Ground-state bootstrap of a loop of three Josephson junctions

Superconducting islands 1 and 2 and the ground, 0, are joined by the junctions 1–0, 1–2 (flux phase π) and 2–0. A junction of the default area, 1, has capacitance C and Josephson energy 4, in units of e²/2C. A further capacitance C joins each of 1–0 and 2–0. H = 4nᵀc⁻¹n + V, where c is the capacitance matrix in units of C, nⱼ = −i ∂/∂φⱼ counts Cooper pairs, with no cut-off, and
  V = −4 cos φ₁ − 4 cos φ₂ + 4 cos(φ₁ − φ₂).
Bound the ground energy E₀ on both sides.

Bounds, including derived ones, are rounded outwards (lower ones down, upper ones up). Gaps and growth factors come from the printed numbers.

Here c = [3, −1; −1, 3], so the charging energy is 1.5n₁² + n₁n₂ + 1.5n₂². The ground state is invariant under (φ₁, φ₂) → (−φ₁, −φ₂) and (φ₁, φ₂) → (φ₂, φ₁). For an angle θ, write i[H, θ] = 2κm with [θ, m] = i, and V′ = i[m, V]. The stationarity of m sin tθ is the recursion 2κt⟨m cos tθ m⟩ = ⟨V′ sin tθ⟩ − ½κt³⟨cos tθ⟩. For instance, at t = 1:
  θ = φ₁: κ = 1.5, m = (3n₁ + n₂)/3, V′ = (12 sin φ₁ + 4 sin φ₂ − 8 sin(φ₁ − φ₂))/3
    ⟨m cos θ m⟩ = (24 − 9⟨cos φ₁⟩ − 16⟨cos φ₂⟩ − 24⟨cos 2φ₁⟩ − 8⟨cos(φ₁ + φ₂)⟩ + 8⟨cos(φ₁ − φ₂)⟩ + 16⟨cos(2φ₁ − φ₂)⟩)/36
  θ = φ₁ − φ₂: κ = 2, m = 0.5n₁ − 0.5n₂, V′ = 2 sin φ₁ − 2 sin φ₂ − 4 sin(φ₁ − φ₂)
    ⟨m cos θ m⟩ = −0.5 + 0.25⟨cos φ₁⟩ + 0.25⟨cos φ₂⟩ − 0.25⟨cos(φ₁ − φ₂)⟩ − 0.25⟨cos(2φ₁ − φ₂)⟩ − 0.25⟨cos(φ₁ − 2φ₂)⟩ + 0.5⟨cos(2φ₁ − 2φ₂)⟩

For a real periodic F, H is the local energy ε = (H exp F)/exp F plus a positive form in the operators ∂ⱼ − ∂ⱼF. Take
  F = 0.88 cos φ₁ + 0.88 cos φ₂ − 0.84 cos(φ₁ − φ₂)
  ∂₁F = −0.88 sin φ₁ + 0.84 sin(φ₁ − φ₂)
  ∂₂F = −0.88 sin φ₂ − 0.84 sin(φ₁ − φ₂)
  ε = −1.8672 − 1.9408 cos φ₁ − 1.9408 cos φ₂ + 0.5808 cos 2φ₁ + 0.3872 cos(φ₁ + φ₂) + 1.9328 cos(φ₁ − φ₂) + 0.5808 cos 2φ₂ − 0.7392 cos(2φ₁ − φ₂) − 0.7392 cos(φ₁ − 2φ₂) + 0.7056 cos(2φ₁ − 2φ₂)
A sum of squares proves ε ≥ −3.92, so E₀ ≥ −3.92.

At level L, an operator O combines products of up to L of V's exponentials, and of up to L − 1 with one nⱼ. Every state has ⟨O†O⟩ ≥ 0, and the ground state is stationary and has ⟨O†[H, O]⟩ ≥ 0 too. The least and greatest ⟨H⟩ that they allow bound E₀, by exactly checked semidefinite duals. The gap is from the lower bound to the best trial energy, relative to the zero-point energy, E₀ − min V ≈ 2.57.

L | operators | lower, from ⟨O†O⟩ alone | lower | upper | gap | seconds
1 | 9 | −4.11 | −3.84 | none | 0.16 | 0.09
2 | 33 | −3.477 | −3.4315 | −2.69 | 0.0021 | 0.3
3 | 75 | −3.4304 | −3.426017 | −2.99 | 8.2×10⁻⁶ | 1

Trial states give E₀ ≤ −2.96 (a product state) and E₀ ≤ −3.425996 (all |nⱼ| ≤ 15). The bootstrap's upper bound can't pass about −3.19, the ground energy with n shifted by (0.5, 0.5), whose commutators are the same. With constraints left out at level 2:

restriction | lower | distance from the best trial energy grows by
no exponential multiplies an nⱼ | −3.488 | ×11
only multiples of one term's angle | −3.444 | ×3.3
⟨O†[H, O]⟩ ≥ 0 only at level 1, stationarity kept | −3.474 | ×8.7
no new operator uses φ₁ or φ₂ | −3.64 | ×39
no new operator uses φ₁ − φ₂ | −3.481 | ×10

The constraints bound other means too. The last two columns are uncertified.

mean of | certified at level 2, with ⟨H⟩ ≤ the trial energy | an optimum of ⟨O†O⟩ ≥ 0 at level 1 | product state
cos φ₁ | [0.396, 0.435] | 0.43 | 0.50
cos(φ₁ − φ₂) | [−0.294, −0.218] | −0.35 | −0.052
n₁² | [0.324, 0.364] | 0.31 | 0.42
n₁n₂ | [−0.133, −0.081] | −0.13 | 0 within 10⁻⁴

O = −sin φ₁ + sin φ₂ − 0.6 sin(φ₁ − φ₂) has zero mean, ⟨O[H, O]⟩ ≤ 1.944 and ⟨O²⟩ ≥ 2.634, so E₁ − E₀ ≤ 0.739 (diagonalization gives 0.614). With a flux phase of 0 on junction 1–2 instead, level 2 and a trial state put E₀ in [−7.7716, −7.7680], lower by at least 4.34. With a flux phase of π/2 on junction 1–2 instead, level 2 and a trial state put E₀ in [−6.4830, −6.4797], lower by at least 3.05. The harmonic approximation min V + ½Σω, with min V ≈ −6 and ω ≈ 2.83, 3.46, gives −2.855, which is provably too high.